Blume–Capel model on the pyrochlore lattice, with J₁, J₃ and D

The infinite pyrochlore lattice has sites (0,0,0), (1,1,0), (1,0,1), (0,1,1), repeated with periods (2,2,0), (2,0,2) and (0,2,2), with metric R² = x² + y² + z². Each site has a spin S = 0 or ±1, and H = Σ J SᵢSⱼ + Σ D Sᵢ², counting each pair once, with couplings labelled by symmetry class.

class | R² | example | pairs per site
1 | 2 | (0,0,0) to (1,1,0) | 3
3 | 8 | (0,0,0) to (−2,2,0), no site at its midpoint | 3

Bound the ground-state energy per site, E₀, for (J₁, J₃, D) = (1, 1, 2), (3, 1, 5), (−3, 2, 3), (3, 1, −1), (2, −1, 3) and (−5, 1, −2).

With spatial averages Q = ⟨S²⟩ and C = ⟨SᵢSⱼ⟩, the energy per site is E = 3J₁C₁ + 3J₃C₃ + DQ. An inequality that holds in every state of a small cluster can be averaged over all the cluster's symmetry images. That makes it a linear constraint on these moments in any configuration, periodic or not. Below, a, b, c, … are the values on a cluster's sites, in order, and brackets give the classes of their pairs. Each step adds a constraint that the last optimum violates, and minimizes E again. The steps were picked from a wider search, with the final certificate known.

For (1, 1, 2), E = 2Q + 3C₁ + 3C₃. Term by term, E ≥ −6 at the moments (Q, C₁, C₃) = (0, −1, −1).
On the pair a (0,0,0), b (−2,2,0) [in class 3], a² + b² + 2ab ≥ 0 in all 3² states, so L₁ = Q + C₃ ≥ 0. It was −1 at the last optimum; now linear programming gives E ≥ −4 at (1, −1, −1).
On the equilateral triangle a (0,0,0), b (1,1,0), c (1,0,1) [all pairs in class 1], ab + ac + bc ≥ −1 in all 3³ states, so L₂ = 1 + 3C₁ ≥ 0. It was −2; now E ≥ −2 at (1, −1/3, −1).
On (0,0,0), (−2,2,0), (−2,0,2) [all pairs in class 3], a² + b² + c² + 2ab + 2ac + 2bc ≥ 0 in all 3³ states, so L₃ = Q + 2C₃ ≥ 0. It was −1; now E ≥ −1 at (0, −1/3, 0).
On the sites of L₂, a² + b² + c² + 2ab + 2ac + 2bc ≥ 0 in all 3³ states, so L₄ = Q + 2C₁ ≥ 0. It was −2/3; now E ≥ −2/3 at (2/3, −1/3, −1/3).
On the regular tetrahedron a (0,0,0), b (1,1,0), c (1,0,1), d (0,1,1), add these lines, whose means follow the arrows:
  a² + b² + c² + d² → 4Q
  2(ab + ac + ad + bc + bd + cd) → 12C₁
Over 3⁴ states the least sum is 0, so L₅ = Q + 3C₁ ≥ 0. It was −1/3; now E ≥ −1/2 at (1, −1/3, −1/2).
On the sites of L₃, ab + ac + bc ≥ −1 in all 3³ states, so L₆ = 1 + 3C₃ ≥ 0. It was −1/2; now E ≥ −1/3 at (2/3, −2/9, −1/3).
The certificate is E + 1/3 = L₃ + L₅ + (1/3)L₆, in which no term is negative. From above, a search of periodic cells suggests S = −1 at (1,2,−1), (0,3,−1), (0,0,0), (1,5,0), (1,0,1), (0,5,1), (0,2,2), (1,3,2), (1,−2,3), (2,1,3), (1,1,4), (0,4,4); S = +1 at (0,2,−2), (1,3,−2), (0,−1,−1), (1,1,0), (0,4,0), (0,1,1), (1,4,1), (1,−1,2), (2,0,2), (1,2,3), (0,3,3), (1,0,5); otherwise S = 0, with periods (4,0,0), (2,6,0), (2,0,6) (36-site cell). Per cell SᵢSⱼ sums to −24 over 108 and −36 over 108 pairs, which matches the optimum, so E₀ = −1/3.
Relative to the ordering energy (a uniformly random configuration’s energy minus this one’s), 4/3 + 1/3 = 5/3, the gap went 340%, 220%, 100%, 40%, 20%, 10%, 0, and dropping one constraint reopens it to 20% (L₃), 20% (L₅) or 10% (L₆). For general couplings the multipliers are D − J₁ on L₃, J₁ on L₅ and (2J₁ + 3J₃ − 2D)/3 on L₆. Varying D alone, the proof holds for 1 ≤ D ≤ 5/2. Below 1 the structure is beaten by S = −1 where 2x + y ≡ 0, 3 mod 4; otherwise S = +1 (8-site cell), with moments (1, −1/3, −1/3). Above 5/2 it is beaten by S = 0 everywhere, with moments (0, 0, 0).

For (3, 1, 5), E = 5Q + 9C₁ + 3C₃. With L₁ to L₆, E ≥ 0 at (0, 0, 0).
The certificate is E = (3/2)L₃ + 3L₅ + (1/2)Q. Take S = 0 everywhere. Per cell SᵢSⱼ sums to 0 over 12 and 0 over 12 pairs, which matches the optimum, so E₀ = 0.
Relative to the ordering energy, 10/3, dropping one constraint reopens the gap to 10% (L₃) or 20% (L₅). For general couplings the multipliers are 3J₃/2 on L₃, J₁ on L₅ and (2D − 2J₁ − 3J₃)/2 on Q. Varying J₃ alone, the proof holds for 0 ≤ J₃ ≤ 4/3. Above 4/3 the structure is beaten by S = −1 at (0,0,0), (1,0,5); S = +1 at (1,0,1), (0,0,4); otherwise S = 0, with periods (2,0,2), (0,4,0), (−2,2,4) (12-site cell), with moments (1/3, −1/9, −1/6).

For (−3, 2, 3), E = 3Q − 9C₁ + 6C₃. With L₁ to L₆, E ≥ −9 at (0, 1, 0).
On (0,0,0), (1,1,0) [in class 1], the integer N = a−b has ⟨N⟩ = 0 and ⟨N²⟩ = 2Q − 2C₁, so N(N−1) ≥ 0 gives L₇ = Q − C₁ ≥ 0. It was −1; now E ≥ −8 at (1, 1, −1/3).
On a (−1,0,−1), b (0,0,0), c (−2,2,0), d (0,1,1) [ab, bd in class 1; ac, ad, cd in a further class 2, with R² = 6; bc in 3], N = 3b+c−2a−2d has ⟨N⟩ = 0 and ⟨N²⟩ = 18Q − 24C₁ + 6C₃, so N(N−1) ≥ 0 gives L₈ = 3Q − 4C₁ + C₃ ≥ 0. It was −4/3; now E ≥ −5 at (1, 2/3, −1/3).
On a (1,1,0), b (2,2,0), c (1,0,1), d (2,0,2) [ab, ac, cd in 1; bd in 3], −ab − ac + bd − cd ≥ −2 in all 3⁴ states, so L₉ = 2 − 3C₁ + C₃ ≥ 0. It was −1/3; now E ≥ −40/9 at (23/27, 5/9, −1/3).
On a (1,1,0), b (2,2,0), c (1,0,1), d (0,1,1), e (2,0,2), f (0,2,2), add:
  2(b² + e² + f²) → 6Q
  −(ac + ad + cd) − 2(ab + ce + df) → −9C₁
  4(be + bf + ef) → 12C₃
Over 3⁶ states the least sum is −3, so L₁₀ = 1 + 2Q − 3C₁ + 4C₃ ≥ 0. It was −8/27; now E ≥ −120/29 at (25/29, 17/29, −7/29).
On a (3,0,−1), b (3,−1,0), c (4,0,0), d (1,1,0), e (2,2,0), f (1,0,1), g (3,2,1), k (2,0,2), l (3,1,2), add:
  2(d² + e² + f² + g² + k² + l²) → 12Q
  −2(ab + ac + bc) − 9(de + fk + gl) − 11(df + eg + kl) → −66C₁
  4(dl + ek + fg) + 2(af + ag + bd + bl + ce + ck) → 24C₃
  2(dg + dk + ef + el + fl + gk) − 2(ad + ae + bf + bk + cg + cl) → 0, in class 2
Over 3⁹ states the least sum is −30, so L₁₁ = 5 + 2Q − 11C₁ + 4C₃ ≥ 0. It was −20/29; now E ≥ −15/4 at (3/4, 1/2, −1/4).
The certificate is E + 15/4 = (15/16)L₁₀ + (9/16)L₁₁. Take S = 0 where x + y − z ≡ 2, 6 mod 8; S = −1 for 0; otherwise S = +1 (8-site cell). Per cell SᵢSⱼ sums to 12 over 24 and −6 over 24 pairs, which matches the optimum, so E₀ = −15/4.
Relative to the ordering energy, 2 + 15/4 = 23/4, the gap went 91%, 74%, 22%, 12%, 6.7%, 0, and dropping one constraint reopens it to 4.3% (L₁₀) or 6.7% (L₁₁). The simpler choice of S = −1 everywhere has moments (1, 1, 1), so the certificate's nonzero term is L₁₀ = 4, and it lies (15/16)·4 = 15/4 above the lower bound.

For (3, 1, −1), E = −Q + 9C₁ + 3C₃. With L₁ to L₁₁, E ≥ −5 at (1, −1/3, −1/3).
The certificate is E + 5 = 3L₂ + L₆ + (1 − Q). Take S = −1 where 2x + y ≡ 0, 3 mod 4; otherwise S = +1 (8-site cell). Per cell SᵢSⱼ sums to −8 over 24 and −8 over 24 pairs, which matches the optimum, so E₀ = −5.
Relative to the ordering energy, −2/3 + 5 = 13/3, dropping one constraint reopens the gap to 12% (L₆). Dropping just L₂ costs nothing. The simpler choice of S = −1 where x ≡ 1 mod 2; otherwise S = +1 (4-site cell) has moments (1, −1/3, 1), so the certificate's nonzero term is L₆ = 4, and it lies 4 above the lower bound.

For (2, −1, 3), E = 3Q + 6C₁ − 3C₃. With L₁ to L₁₁, E ≥ −3 at (0, 0, 1).
On the sites of L₁, (a−b)(a−b−1) ≥ 0 gives L₁₂ = Q − C₃ ≥ 0. It was −1; now E ≥ −2 at (1, −1/3, 1).
The certificate is E + 2 = 2L₅ + L₁₂ + 2(1 − C₃). Take S = −1 where x ≡ 1 mod 2; otherwise S = +1 (4-site cell). Per cell SᵢSⱼ sums to −4 over 12 and 12 over 12 pairs, which matches the optimum, so E₀ = −2.
Relative to the ordering energy, 2 + 2 = 4, the gap went 25%, 0, and dropping one constraint reopens it to 25% (L₁₂). Dropping just L₅ costs nothing. As C₁ = −1/3 + (1/3)L₅ − (1/3)L₁₂ + (1/3)(1 − C₃), any configuration within ε of E₀ has −1/3 − (1/3)ε ≤ C₁ ≤ −1/3 + (1/6)ε.

For (−5, 1, −2), E = −2Q − 15C₁ + 3C₃. With L₁ to L₁₂, E ≥ −14 at (1, 1, 1).
The certificate is E + 14 = 3L₉ + 2(1 − Q) + 6(1 − C₁). Take S = −1 everywhere. Per cell SᵢSⱼ sums to 12 over 12 and 12 over 12 pairs, which matches the optimum, so E₀ = −14.
For general couplings the multipliers are 3J₃ on L₉, −D on (1 − Q) and −3J₁ − 9J₃ on (1 − C₁). Varying J₃ alone, the proof holds for 0 ≤ J₃ ≤ 5/3.

The searches whose results were kept took 0.8 s.